Building Bazley's bound for ¹A₁, ³A₁ and ³E in BeH₃⁵⁺ (tall pyramid, R = 1.25 bohr)

Two electrons move in the continuum around fixed nuclei: H(1), H(2) and H(3) form an equilateral triangle of side R, and Be is 3R/2 from each of them, where R = 1.25. In atomic units Ĥ = h₁ + h₂ + 1/r₁₂, with h = −∇²/2 − 4/r_Be − 1/r_H(1) − 1/r_H(2) − 1/r_H(3). Energies omit the nuclear repulsion, 3·1/1.25 + 3·4/1.875 = 8.8. The point group is C3v, with Be at (0, 0, 0.74), H(1) at (0.72, 0, −0.99), H(2) at (−0.36, 0.63, −0.99) and H(3) at (−0.36, −0.63, −0.99). In each of the sectors ¹A₁ (totally symmetric), ³A₁ and ³E (transforming like x), the levels are E₀ ≤ E₁ ≤ …, with each multiplet counted once. Which configurations carry the lower bound on E₀?

Bounds are rounded outwards (lower ones down, upper ones up). Gaps and percentages come from the printed numbers.

The states of h below −1.25 are counted by the eigenvalues above 1 of its Birman–Schwinger kernel. Expanding that in 2024 Sturmians, with a bound on the rest, shows that eigenvalue number 28 is at most 0.963, so there are only 27: 10×a₁ + 8×e + a₂. Gaussian orbitals |i⟩ approximate those, and 2×e + 3×a₁ more, marked °, allow for correlation. Bounds on their residuals prove h ≥ Σ eᵢ|i⟩⟨i| − 1.25(1 − P), where P projects on all 34. These are the main ones used below, with their radius about the centre of charge, their mean inverse distance from each kind of centre (which shows where they sit) and their e:

orbital | √⟨r²⟩ | ⟨1/r_Be⟩ | ⟨1/r_H(1)⟩ | e
1a₁ | 0.847 | 3.99 | 0.54 | −9.607
2a₁ | 1.16 | 0.80 | 1.06 | −4.658
1e | 1.36 | 0.94 | 0.64 | −3.630
3a₁ | 1.81 | 1.06 | 0.42 | −3.174
4a₁ | 1.5 | 0.90 | 0.81 | −3.109
2e | 1.7 | 0.70 | 0.78 | −2.767
5a₁ | 2.3 | 0.52 | 0.54 | −2.252
4e | 2.8 | 0.50 | 0.39 | −1.901
6a₁ | 2.7 | 0.50 | 0.54 | −1.750
7a₁ | 3.3 | 0.52 | 0.29 | −1.676
7e | 3.3 | 0.39 | 0.40 | −1.488
9e° | 2.0 | 0.97 | 0.88 | −0.925
12a₁° | 1.9 | 2.13 | 0.63 | −0.381
10e° | 2.0 | 1.37 | 0.73 | −0.378
13a₁° | 1.9 | 2.70 | 0.80 | 0.204

Without repulsion a configuration has its bare energy, the sum of its e. A state with an electron outside P is only known to lie above −9.607 − 1.25 = −10.857, a ceiling on every bound from these orbitals. Bazley's projection restores part of the repulsion: by Cauchy–Schwarz, 1/r₁₂ is at least the operator that is (Q r₁₂ Q)⁻¹ on a set Q of configurations and 0 elsewhere, so that replacement lowers every level. A bound is set either by an eigenvalue of the matrix inside Q or by something left outside. Q starts from the lowest configuration. Each later step adds the lowest one outside if that holds the bound down, and otherwise the one that gains most at that step. The first few give a certificate: with their bare energies D on a diagonal and a rounded matrix M ≥ Q r₁₂ Q, completing squares in D + M⁻¹ − x leaves as many negative ones as there are eigenvalues below x. That is done with the exact M⁻¹ and shown rounded, without terms under 0.0005, and rounding M and x can leave it a little below the table's row for the same configurations. The conclusions use each table's last row, and not these short certificates.

¹A₁ has 13·14/2 (a₁⊗a₁) + 10·11/2 (e⊗e) + 1·2/2 (a₂⊗a₂) = 147 configurations. From above, 128 correlated Gaussians give −16.8743, which leaves 2.3397 to recover from bare (1a₁)².

added to Q | its bare energy | bound set by | E₀ ≥ | recovered
(1a₁)² | −9.607 − 9.607 = −19.214 | Q's matrix | −17.391 | 77.9%
1a₁ 3a₁ | −9.607 − 3.174 = −12.781 | Q's matrix | −17.363 | 79.1%
1a₁ 12a₁° | −9.607 − 0.381 = −9.988 | Q's matrix | −17.343 | 80.0%
1a₁ 13a₁° | −9.607 + 0.204 = −9.403 | Q's matrix | −17.314 | 81.2%
1a₁ 7a₁ | −9.607 − 1.676 = −11.283 | Q's matrix | −17.284 | 82.5%
1a₁ 4a₁ | −9.607 − 3.109 = −12.716 | Q's matrix | −17.262 | 83.4%
1a₁ 2a₁ | −9.607 − 4.658 = −14.265 | Q's matrix | −17.239 | 84.4%
all 147 |  | Q's matrix | −17.093 | 90.7%

For the first three, with x = −17.346:

rows of M | rows of M⁻¹, to four decimals | diagonal of D + M⁻¹ − x
0.549  −0.113  −0.075 | 1.8774  0.1821  0.1346 | 0.0094
−0.113  1.339  −0.235 | 0.1821  0.7878  0.1457 | 5.3528
−0.075  −0.235  1.364 | 0.1346  0.1457  0.7656 | 8.1236

The quadratic form is about 8.124(v₃ + 0.017v₁ + 0.018v₂)² + 5.350(v₂ + 0.034v₁)² + 0.0011v₁². Outside Q nothing is below 1a₁ 2a₁ at −14.265, so E₀ ≥ −17.346, against the table's −17.343.

³A₁ has 13·12/2 (a₁⊗a₁) + 10·9/2 (e⊗e) = 123 configurations. From above, 128 correlated Gaussians give −13.5861, which leaves 0.6789 to recover from bare 1a₁ 2a₁.

added to Q | its bare energy | bound set by | E₀ ≥ | recovered
1a₁ 2a₁ | −9.607 − 4.658 = −14.265 | Q's matrix | −13.648 | 90.9%
1a₁ 4a₁ | −9.607 − 3.109 = −12.716 | Q's matrix | −13.626 | 94.1%
1a₁ 5a₁ | −9.607 − 2.252 = −11.859 | Q's matrix | −13.622 | 94.7%
2a₁ 3a₁ | −4.658 − 3.174 = −7.832 | Q's matrix | −13.619 | 95.2%
1a₁ 3a₁ | −9.607 − 3.174 = −12.781 | Q's matrix | −13.616 | 95.6%
1a₁ 6a₁ | −9.607 − 1.750 = −11.357 | Q's matrix | −13.614 | 95.9%
2a₁ 12a₁° | −4.658 − 0.381 = −5.039 | Q's matrix | −13.612 | 96.2%
all 123 |  | Q's matrix | −13.596 | 98.5%

For the first three, with x = −13.622:

rows of M | rows of M⁻¹, to four decimals | diagonal of D + M⁻¹ − x
1.621  −0.401  −0.206 | 0.6586  0.1449  0.0460 | 0.0156
−0.401  1.770  0.166 | 0.1449  0.6005  −0.0288 | 1.5065
−0.206  0.166  2.427 | 0.0460  −0.0288  0.4179 | 2.1809

The quadratic form is about 2.181(v₃ + 0.021v₁ − 0.013v₂)² + 1.506(v₂ + 0.097v₁)² + 0.0006v₁². Outside Q nothing is below 1a₁ 3a₁ at −12.781, so E₀ ≥ −13.622.

³E has 13·10 (a₁⊗e) + 10·9/2 (e⊗e) + 10·1 (e⊗a₂) = 185 configurations. From above, 128 correlated Gaussians give −12.4541, which leaves 0.7829 to recover from bare 1a₁ 1e.

added to Q | its bare energy | bound set by | E₀ ≥ | recovered
1a₁ 1e | −9.607 − 3.630 = −13.237 | Q's matrix | −12.525 | 90.9%
1a₁ 4e | −9.607 − 1.901 = −11.508 | Q's matrix | −12.510 | 92.9%
1a₁ 9e° | −9.607 − 0.925 = −10.532 | Q's matrix | −12.503 | 93.8%
1a₁ 2e | −9.607 − 2.767 = −12.374 | Q's matrix | −12.497 | 94.5%
1a₁ 10e° | −9.607 − 0.378 = −9.985 | Q's matrix | −12.493 | 95.0%
1e 3a₁ | −3.630 − 3.174 = −6.804 | Q's matrix | −12.490 | 95.4%
1a₁ 7e | −9.607 − 1.488 = −11.095 | Q's matrix | −12.488 | 95.7%
all 185 |  | Q's matrix | −12.470 | 98.0%

For the first three, with x = −12.505:

rows of M | rows of M⁻¹, to four decimals | diagonal of D + M⁻¹ − x
1.404  −0.313  −0.132 | 0.7434  0.1062  0.0793 | 0.0114
−0.313  2.579  −0.521 | 0.1062  0.4252  0.1217 | 1.4222
−0.132  −0.521  1.936 | 0.0793  0.1217  0.5547 | 2.5277

The quadratic form is about 2.528(v₃ + 0.031v₁ + 0.048v₂)² + 1.416(v₂ + 0.072v₁)² + 0.0015v₁². Outside Q nothing is below 1a₁ 2e at −12.374, so E₀ ≥ −12.505, against the table's −12.503.

Taking out of the full Q every configuration with an orbital of one symmetry lowers the bounds by:

orbitals | ¹A₁ | ³A₁ | ³E
a₁ | 2.121 (to bare (1a₁)²) | 0.669 (to bare 1a₁ 2a₁) | 0.767 (to bare 1a₁ 1e)
e | 0.045 | 0.003 | 0.767 (to bare 1a₁ 1e)
a₂ | under 0.001 | unused | under 0.001

The full bounds took 31 s. In the vector that attains each (uncertified), the slack comes from the projected repulsion and from replacing h by e. Those two parts reach from the unrounded bound up to that vector's own true energy, and so need not add up to the gap to the Gaussians' upper bound. That gap is also given relative to the ionization energy (the ion's ground energy, from a separate trial function, less this level's upper bound: −9.606 + 16.874 = 7.268 for ¹A₁, −9.606 + 13.586 = 3.980 for ³A₁, −9.606 + 12.454 = 2.848 for ³E).

sector | leading weights | true − projected repulsion | ⟨h₁ + h₂⟩ − bare | gap
¹A₁ | (1a₁)² 0.988, 1a₁ 2a₁ 0.0027, 1a₁ 3a₁ 0.0024 | 2.2636 − 2.0394 = 0.2242 | 0.0158 | 0.2187 (3.0%)
³A₁ | 1a₁ 2a₁ 0.983, 1a₁ 4a₁ 0.013, 1a₁ 3a₁ 0.0017 | 0.6477 − 0.6408 = 0.0069 | 0.0041 | 0.0099 (0.25%)
³E | 1a₁ 1e 0.934, 1a₁ 2e 0.056, 1a₁ 4e 0.0067 | 0.7134 − 0.6988 = 0.0146 | 0.0064 | 0.0159 (0.56%)